Order of two Bloch levels at Γ in a hexagonal lattice with space group P6₃/mmc

A particle in the infinite continuum has H = −∇² + V, with

V = 0.5 C₁
C₁ = [sin x − sin y − sin(x − y)] sin z

The coordinates are the phases bᵢ·r of the cell's reciprocal basis, so ∇² = ∂x² + ∂x∂y + ∂y² + 1.5∂z², with energies in units of ħ²b₁²/2m. Reciprocal vectors G = (h, j, l) have integer entries, and |G|² = h² + hj + j² + 1.5l².

At Bloch vector k = (0, 0, 0), sector A is even under (x, y, z) → (x, y, −z + π), and odd under (−y, −x, z) and (y, x, z + π). Sector B is even under (x, y, −z + π) and (y, x, z + π), and odd under (−y, −x, z). Bound their lowest levels, E_A and E_B, and Δ = E_B − E_A.

Bounds are rounded outwards (lower ones down, upper ones up). Percentages and bounds on Δ come from the printed numbers.

Term by term V ≥ −(0.5×3) = −1.5, and subdividing the cell proves V ≥ v = −1.3.

Sector A has symmetrized waves of kinetic energy 1, 2.5, 3, …, of which ten are needed.

function | kinetic energy t | mean square
f₁ = cos x − cos y | 1 | 1
f₂ = sin x sin z + sin y sin z | 2.5 | 1/2
f₃ = cos(2x − y) − cos(x − 2y) | 3 | 1
f₄ = cos 2x − cos 2y | 4 | 1
f₅ = sin(2x − y) sin z − sin(x − 2y) sin z | 4.5 | 1/2
f₆ = sin(x + y) sin z | 4.5 | 1/4
f₇ = sin 2x sin z + sin 2y sin z | 5.5 | 1/2
f₈ = cos x cos 2z − cos y cos 2z | 7 | 1/2
f₉ = cos(2x − y) cos 2z − cos(x − 2y) cos 2z | 9 | 1/2
f₁₀ = cos 2x cos 2z − cos 2y cos 2z | 10 | 1/2

C₁f₁ = (1/2) f₂ − (1/2) f₅ − f₆ + (1/2) f₇
Vf₁ = 0.25 f₂ − 0.25 f₅ − 0.5 f₆ + 0.25 f₇
C₁f₂ = (1/4) f₁ + (1/4) f₃ − (1/4) f₄ − (1/4) f₈ − (1/4) f₉ + (1/4) f₁₀
Vf₂ = 0.125 f₁ + 0.125 f₃ − 0.125 f₄ − 0.125 f₈ − 0.125 f₉ + 0.125 f₁₀

So f₁ has energy θ = 1, and squared couplings (after normalization) w₂ = 0.25²/2 = 0.03125, w₅ = 0.25²/2 = 0.03125, w₆ = 0.5²/4 = 0.0625 and w₇ = 0.25²/2 = 0.03125. Orthogonal to f₁ and f₂, H ≥ t + v ≥ 3 − 1.3 = 1.7. So E = 0.928 is a lower bound if the Schur complement of H − E on f₁ and f₂ is nonnegative. Each other function lowers that by at most the product of its couplings over t + v − E, which leaves [[a, b], [b, c]], with
a = 0.072 − 0.09375/2.272 − 0.03125/3.272 ≥ 0.0211
c = 0.786 − 0.015625/0.772 − 0.015625/1.772 − 0.0078125/4.772 − 0.0078125/6.772 − 0.0078125/7.772 ≥ 0.7531
b = 0.125
As a > 0 and ac ≥ b², E_A ≥ 0.928. From above, f₁ + u f₂ has energy (1 + 0.25 u + 1.25 u²)/(1 + 0.5 u²), and u = −0.16 gives E_A ≤ 0.980.

Sector B starts at t = 1, 2.5, 3, …, of which eleven are needed.

function | t | mean square
g₁ = sin x + sin y | 1 | 1
g₂ = cos x sin z − cos y sin z | 2.5 | 1/2
g₃ = sin(2x − y) − sin(x − 2y) | 3 | 1
g₄ = sin(x + y) | 3 | 1/2
g₅ = sin 2x + sin 2y | 4 | 1
g₆ = cos(2x − y) sin z − cos(x − 2y) sin z | 4.5 | 1/2
g₇ = cos 2x sin z − cos 2y sin z | 5.5 | 1/2
g₈ = sin x cos 2z + sin y cos 2z | 7 | 1/2
g₉ = sin(2x − y) cos 2z − sin(x − 2y) cos 2z | 9 | 1/2
g₁₀ = sin(x + y) cos 2z | 9 | 1/4
g₁₁ = sin 2x cos 2z + sin 2y cos 2z | 10 | 1/2

C₁g₁ = (1/2) g₂ + (1/2) g₆ − (1/2) g₇
Vg₁ = 0.25 g₂ + 0.25 g₆ − 0.25 g₇
C₁g₂ = (1/4) g₁ − (1/4) g₃ − (1/2) g₄ + (1/4) g₅ − (1/4) g₈ + (1/4) g₉ + (1/2) g₁₀ − (1/4) g₁₁
Vg₂ = 0.125 g₁ − 0.125 g₃ − 0.25 g₄ + 0.125 g₅ − 0.125 g₈ + 0.125 g₉ + 0.25 g₁₀ − 0.125 g₁₁

Here θ = 1, and w₂ = 0.25²/2 = 0.03125, w₆ = 0.25²/2 = 0.03125 and w₇ = 0.25²/2 = 0.03125. Keeping g₁ and g₂, with E = 0.953 below 3 − 1.3:
a = 0.047 − 0.03125/2.247 − 0.03125/3.247 ≥ 0.0234
c = 0.7735 − 0.046875/0.747 − 0.015625/1.747 − 0.0078125/4.747 − 0.0234375/6.747 − 0.0078125/7.747 ≥ 0.6956
b = 0.125
As a > 0 and ac ≥ b², E_B ≥ 0.953. From above, g₁ + u g₂ has energy (1 + 0.25 u + 1.25 u²)/(1 + 0.5 u²), and u = −0.16 gives E_B ≤ 0.980.

So far −0.027 ≤ Δ ≤ 0.052, which leaves the order open. Now let P project on a sector's n functions of least kinetic energy, listed above or not. Ritz's upper bound ignores the rest. Schur's lower bound keeps the couplings to them, but lowers V to −1.3 among them. Aronszajn's lowers W = V + 1.3 ≥ 0 to WP(PWP)⁻¹PW, and also bounds the second level, which Temple's inequality needs.

sector | n | Ritz (upper) | Schur | Aronszajn | Temple | (upper − best lower)/splitting | time
A | 1 | 1.00 | 0.85 | 0.87 | 0.48 | 759% | 3 ms
A | 3 | 0.980 | 0.928 | 0.930 | 0.890 | 292% | 2 ms
A | 7 | 0.94585 | 0.94512 | 0.94515 | 0.94309 | 4.1% | 3 ms
A | 16 | 0.94544 | 0.94523 | 0.94524 | 0.94433 | 1.2% | 4 ms
A | 37 | 0.94526411 | 0.94526402 | 0.94526402 | 0.94526302 | 0.00053% | 6 ms
B | 1 | 1.00 | 0.87 | 0.88 | 0.69 | 701% | 3 ms
B | 4 | 0.979 | 0.954 | 0.955 | 0.929 | 140% | 3 ms
B | 11 | 0.96259 | 0.96236 | 0.96236 | 0.96142 | 1.3% | 4 ms
B | 27 | 0.9623959 | 0.9623930 | 0.9623930 | 0.9623695 | 0.017% | 4 ms
B | 64 | 0.96239331 | 0.96239330 | 0.96239330 | 0.96239324 | 5.8×10⁻⁵% | 8 ms

Hence 0.01712919 ≤ Δ ≤ 0.01712929, and A is lower. Among all the levels at this k (uncertified), E_A is shared by bands 4 and 5 and E_B is shared by bands 6 and 7.

First-order perturbation theory gives Δ = 0, missing the splitting. Second order gives 1 − 0.03125/1.5 − 0.09375/3.5 − 0.03125/4.5 ≈ 0.945437 for A, which is provably too high, by about 1.0% of |Δ|. For B it gives 1 − 0.03125/1.5 − 0.03125/3.5 − 0.03125/4.5 ≈ 0.963294, which is provably too high, by about 5.3% of |Δ|.

Against E_A ≈ 0.945264, at n = 7 the Ritz value, 0.945845, is 0.000581 too high and the Schur bound, 0.945129, is 0.000135 too low. The omitted part of the state has mean kinetic energy 7.8 and mean potential −0.1 (uncertified), where the bound assumes −1.3. Giving every omitted function the least of their kinetic energies, 7, makes the Schur bound 0.944968, which multiplies its error by 2.2. Using the floor −1.5 instead makes the Schur bound 0.945102, which multiplies its error by 1.2.